Zero-point isotope shift between ⁶Li¹⁴N⁻ and ⁷Li¹⁴N⁻

The ⁴Σ⁻ state of ⁶Li¹⁴N⁻, not rotating and with electron spin ignored, is modelled in cm⁻¹ on the whole line by

H = −7.8525 d²/dx² + V, V = 11150y² − 700y³ + 800y⁴ − 200y⁵, y = 1 − e⁻ˣ < 1.

Here x = 1.4(r − 1.946) for a bond length r in Å, and the reduced mass 4.2077 u gives the kinetic coefficient K = 7.8525. V was fitted to CCSD(T)/def2-TZVPPD energies from 1.62 to 2.58 Å (rms error 4 cm⁻¹ about its unrounded minimum) and made to keep a single well outside that range; the rounded numbers define H.

For ⁷Li¹⁴N⁻ (reduced mass 4.6741 u) V is the same and K = 7.0689. With E(K) the lowest eigenvalue, bound Δ = E(7.8525) − E(7.0689), and the rms spread of r in ⁶Li¹⁴N⁻. All claims are about this model, not about experiment.

Bounds, including derived ones and any figure marked "at least", are rounded outwards (lower ones down, upper ones up). Percentages of Δ come from the printed bounds, and ⟨V⟩ is the printed upper bound less the kinetic energy.

Sturm's theorem gives V ≥ 10980(y − 0.00016)² − 0.02, a Morse curve, so at each K used below

E(K) ≥ 0.99984√(10980K) − K/4 − 0.02.

This is 291.60 for ⁶Li¹⁴N⁻ and 276.76 for ⁷Li¹⁴N⁻. The state exp(−px − be⁻ˣ) has kinetic energy Kp/2. For ⁶Li¹⁴N⁻, p = 37.25 and b = 37.8 give 146.2528 and ⟨V⟩ ≈ 147.9599, so E ≤ 294.2127, with energy variance 9.738. For ⁷Li¹⁴N⁻, p = 39.25 and b = 39.8 give 138.7272 and ⟨V⟩ ≈ 140.5022, so E ≤ 279.2294, with energy variance 8.558. From V ≥ 11000(y − 0.0006)² − 2, the next levels are at least 861.5 and 818.1. Temple's inequality subtracts 9.738/567.29 and 8.558/538.87, leaving the lower bounds 294.1955 and 279.2134.

Subtracting gives 12.3 ≤ Δ ≤ 17.5 with the Morse bound. But H is linear in K, so E(K) is concave, and the slope Δ/0.7836 lies between those of chords reaching a distance h further out on either side, to fictitious masses. Errors in E are then multiplied by 0.7836/h, while curvature costs more as h grows. With h = 1, the Morse formula gives E(8.8525) ≥ 309.48 and E(6.0689) ≥ 256.56, so

(309.48 − 294.2127)/1 ≤ Δ/0.7836 ≤ (279.2294 − 256.56)/1, or 11.9 ≤ Δ ≤ 17.8.

The table repeats this with three grades of bound on E, each also calculated at the fictitious masses. The last multiplies the trial state by a sextic in y (7 ms per mass), which gives [294.2078852, 294.2078853] and [279.2249937, 279.2249938] for the two real ones.

Δ from | Morse | Temple | Temple, 7 functions
subtraction | [12.3, 17.5] | [14.966, 15.000] | [14.9828914, 14.9828916]
h = 4 | [12.4, 19.0] | [13.0, 18.6] | [13.0, 18.6]
h = 1 | [11.9, 17.8] | [14.1, 16.0] | [14.1, 16.0]
h = 0.3 | [7, 22] | [14.4, 15.6] | [14.4, 15.6]
h = 0.07 | [−15, 43] | [14.3, 15.7] | [14.56, 15.44]
h = 0.01 | [−191, 209] | [13.2, 16.6] | [14.59, 15.40]

With the Morse bound, subtraction (35% of Δ) beats the best chords (39%, at h = 1). With Temple's, subtraction (0.23% of Δ) beats the best chords (8.0%, at h = 0.3). With 7 functions, subtraction (1.3×10⁻⁶% of Δ) beats the best chords (5.4%, at h = 0.01). The table's best ends give 14.9828914 ≤ Δ ≤ 14.9828916 cm⁻¹. The harmonic rule √11150·(√7.8525 − √7.0689) = 15.1517 is too high by at least 0.16; less the Morse term 0.7836/4 it is 14.9558, too low by at least 0.027.

The slope dE/dK is ⟨−d²/dx²⟩. Chords to K = 7.8525 ± 0.008, with 11 functions, put it between 18.6207 and 18.6304, so Heisenberg's inequality gives Var x ≥ 1/(4·18.6304). In the other direction, the sum rule Σₙ(Eₙ − E₀)|x₀ₙ|² = 7.8525 gives Var x ≤ 7.8525/(E₁ − E₀). From V ≥ 11000(y − 0.0007)² − 1, E₂ ≥ 1418, and Lehmann's method with 10 functions proves E₁ − E₀ ≥ 576.151. Dividing by the scale 1.4 Å⁻¹, the rms spread of r in ⁶Li¹⁴N⁻ lies in [8.274, 8.339] pm. A grid solution has 8.307 pm, with 1.5% of the sum rule beyond n = 1 (both uncertified). The harmonic value 8.2279 pm is too low by at least 0.046 pm.

Gaps and ratios use the printed bounds unless stated. Intermediate decimals and uncertified values are each rounded from full precision.